Counting the bound states of the well e^(−r) + e^(−2r)

In the continuum in three dimensions, H = −∇² + V(r) (ħ = 1, mass ½), with V(r) = −80(e^(−r) + e^(−2r)). For E = 0, −10 and −30, limit the number N(ℓ) of levels below E with angular momentum ℓ, and the total Σ(2ℓ + 1)N(ℓ).

Limits and their constants are rounded outwards to the digits shown (lower ones down, upper ones up), before being turned into whole counts. The tables' limits and the percentages come from the printed numbers.

In t = ln r, N(ℓ) counts the levels of −d²/dt² − q below −λ², where λ = ℓ + ½ and q = r²(E − V). At E = 0, q = 80r²(1 + e^(−r))e^(−r), which peaks at r ≈ 1.7. As q ≤ 49.98 ≤ 7.5², only ℓ ≤ 6 can count (Hardy). Each nodal interval needs its own share of ∫q₊^p dt, where q₊ = max(q, 0) (Bargmann for p = 1, otherwise Glaser–Martin–Grosse–Thirring):
∫q₊ dt = 100, times 1/2, gives N ≤ 50.00/λ
∫q₊² dt = 94450/27 ≈ 3498.1, times 3/16, gives N ≤ 656.0/λ³
∫q₊⁴ dt ≈ 6156900, times 945/8192, gives N ≤ 710300/λ⁷
∫√q₊ dt ≈ 20.532, times 2/π, gives N ≤ 13.08, as V is monotonic (Calogero–Cohn)
Solvable wells in t, with y ∝ r^b, give both limits. Pöschl and Teller's c + Ay/(1 + y)² has ⌈(√(A + b²/4) − 2√(λ² − c))/b − ½⌉ levels. A negative count means none. Interval arithmetic proves:
(a) Aimed at ℓ = 4, y = (r/1.6)^(5/4) allows q ≥ −44.25 + 368y/(1 + y)², so N ≥ ⌈14.854 − 8√(λ² + 44.25)/5⌉.
(b) Aimed at ℓ = 0, y = (r/1.4)^(3/2) allows q ≥ −13.34 + 220y/(1 + y)², so N ≥ ⌈9.400 − 4√(λ² + 13.34)/3⌉.
(c) Aimed at ℓ = 4, y = (r/1.6)² allows q ≤ 3.37 + 200y/(1 + y)², so N ≤ ⌈6.589 − √(λ² − 3.37)⌉ for λ² > 3.37.
(d) Aimed at ℓ = 0, y = (r/1.4)² allows q ≤ 0.07 + 260y/(1 + y)², so N ≤ ⌈7.578 − √(λ² − 0.07)⌉.
The table has the three integral limits that depend on λ, which are to be rounded down, and the lettered ones, which are to be rounded up. Then come the range that all the limits prove, Calogero and Cohn's included, and the true N from a validated node count.
ℓ | p=1 | p=2 | p=4 | (a) | (b) | (c) | (d) | proved | N
0 | 100 | 5250 | 91000000 | 4.18 | 4.48 | none | 7.16 | 5–8 | 6
1 | 33.4 | 195 | 41600 | 3.94 | 4.13 | none | 6.11 | 5–7 | 5
2 | 20.0 | 41.99 | 1170 | 3.48 | 3.49 | 4.90 | 5.10 | 4–5 | 5
3 | 14.3 | 15.4 | 111 | 2.82 | 2.65 | 3.61 | 4.09 | 3–4 | 4
4 | 11.2 | 7.20 | 19.1 | 2.004 | 1.67 | 2.49 | 3.09 | 3 | 3
5 | 9.10 | 3.95 | 4.67 | 1.04 | 0.59 | 1.41 | 2.09 | 2 | 2
6 | 7.70 | 2.39 | 1.45 | −0.03 | −0.55 | 0.36 | 1.09 | 0–1 | 1
The total, 136, is bracketed by 5 + 15 + 20 + 21 + 27 + 22 = 110 and 8 + 21 + 25 + 28 + 27 + 22 + 13 = 144. For ℓ ≤ 6, Bargmann alone allows 686, and all the integrals 317. Numerically, as λ rises from ½, N drops at λ ≈ 1.4994, 2.6548, 3.7240, 4.7338, 5.6984 and 6.6264. These have Σλ ≈ 24.9368 and Σλ³ ≈ 655.803, which are 50% and 99.97% of their Lieb–Thirring limits, 50.00 and 656.0.

At E = −10, q = 10r²(−1 + 8e^(−r) + 8e^(−2r)), which peaks at r ≈ 1.1 and vanishes at 2.19. As q ≤ 30.9 ≤ 6.5², only ℓ ≤ 5 can count. The integrals are about 46.111, 999.20, 674140 and 12.103, so N ≤ 23.06/λ, 187.4/λ³, 77770/λ⁷ and 7.71.
Morse's c + A(2y − y²) has ⌈(√A − √(λ² − c))/|b| − ½⌉ levels.
(a) Aimed at ℓ = 4, y = r/1.1 allows q ≥ −15.69 + 46(2y − y²), so N ≥ ⌈6.282 − √(λ² + 15.69)⌉.
(b) Aimed at ℓ = 0, y = (r/1.2)^(5/4) allows q ≥ −2.11 + 32(2y − y²), so N ≥ ⌈4.025 − 4√(λ² + 2.11)/5⌉.
(c) Aimed at ℓ = 4, y = (r/1.1)³ allows q ≤ 11.3 + 80y/(1 + y)², so N ≤ ⌈2.524 − 2√(λ² − 11.3)/3⌉ for λ² > 11.3.
(d) Aimed at ℓ = 0, y = (r/0.97)² allows q ≤ 0.01 + 132y/(1 + y)², so N ≤ ⌈5.267 − √(λ² − 0.01)⌉.
ℓ | p=1 | p=2 | p=4 | (a) | (b) | (c) | (d) | proved | N
0 | 46.2 | 1500 | 9960000 | 2.28 | 2.79 | none | 4.78 | 3–5 | 4
1 | 15.4 | 55.6 | 4560 | 2.04 | 2.35 | none | 3.78 | 3–4 | 3
2 | 9.23 | 11.994 | 128 | 1.59 | 1.71 | none | 2.77 | 2–3 | 2
3 | 6.59 | 4.38 | 12.1 | 0.99 | 0.99 | 1.88 | 1.77 | 1–2 | 2
4 | 5.13 | 2.06 | 2.09 | 0.28 | 0.24 | 0.53 | 0.77 | 1 | 1
5 | 4.20 | 1.13 | 0.52 | −0.50 | −0.53 | −0.37 | −0.23 | 0 | 0
The total, 46, is bracketed by 3 + 9 + 10 + 7 + 9 = 38 and 5 + 12 + 15 + 14 + 9 = 55.

At E = −30, q = 10r²(−3 + 8e^(−r) + 8e^(−2r)), which peaks at r ≈ 0.72 and vanishes at 1.24. As q ≤ 14.47 ≤ 4.5², only ℓ ≤ 3 can count. The integrals are about 19.2502, 192.33, 28168 and 7.5435, so N ≤ 9.626/λ, 36.07/λ³, 3250/λ⁷ and 4.81.
(a) Aimed at ℓ = 2, y = (r/0.72)^(5/4) allows q ≥ −3.61 + 18(2y − y²), so N ≥ ⌈2.894 − 4√(λ² + 3.61)/5⌉.
(b) Aimed at ℓ = 0, y = (r/0.76)^(3/2) allows q ≥ −0.23 + 14(2y − y²), so N ≥ ⌈1.994 − 2√(λ² + 0.23)/3⌉.
(c) Aimed at ℓ = 2, y = (r/0.67)³ allows q ≤ 3.01 + 48y/(1 + y)², so N ≤ ⌈1.863 − 2√(λ² − 3.01)/3⌉ for λ² > 3.01.
(d) Aimed at ℓ = 0, y = (r/0.56)^(5/2) allows q ≤ 0.18 + 72y/(1 + y)², so N ≤ ⌈2.931 − 4√(λ² − 0.18)/5⌉.
ℓ | p=1 | p=2 | p=4 | (a) | (b) | (c) | (d) | proved | N
0 | 19.3 | 289 | 416000 | 1.32 | 1.53 | none | 2.72 | 2–3 | 2
1 | 6.42 | 10.7 | 191 | 0.95 | 0.94 | none | 1.79 | 1–2 | 2
2 | 3.86 | 2.31 | 5.33 | 0.38 | 0.29 | 0.67 | 0.97 | 1 | 1
3 | 2.76 | 0.85 | 0.51 | −0.30 | −0.37 | −0.16 | 0.16 | 0 | 0
The total, 13, is bracketed by 2 + 3 + 5 = 10 and 3 + 6 + 5 = 14.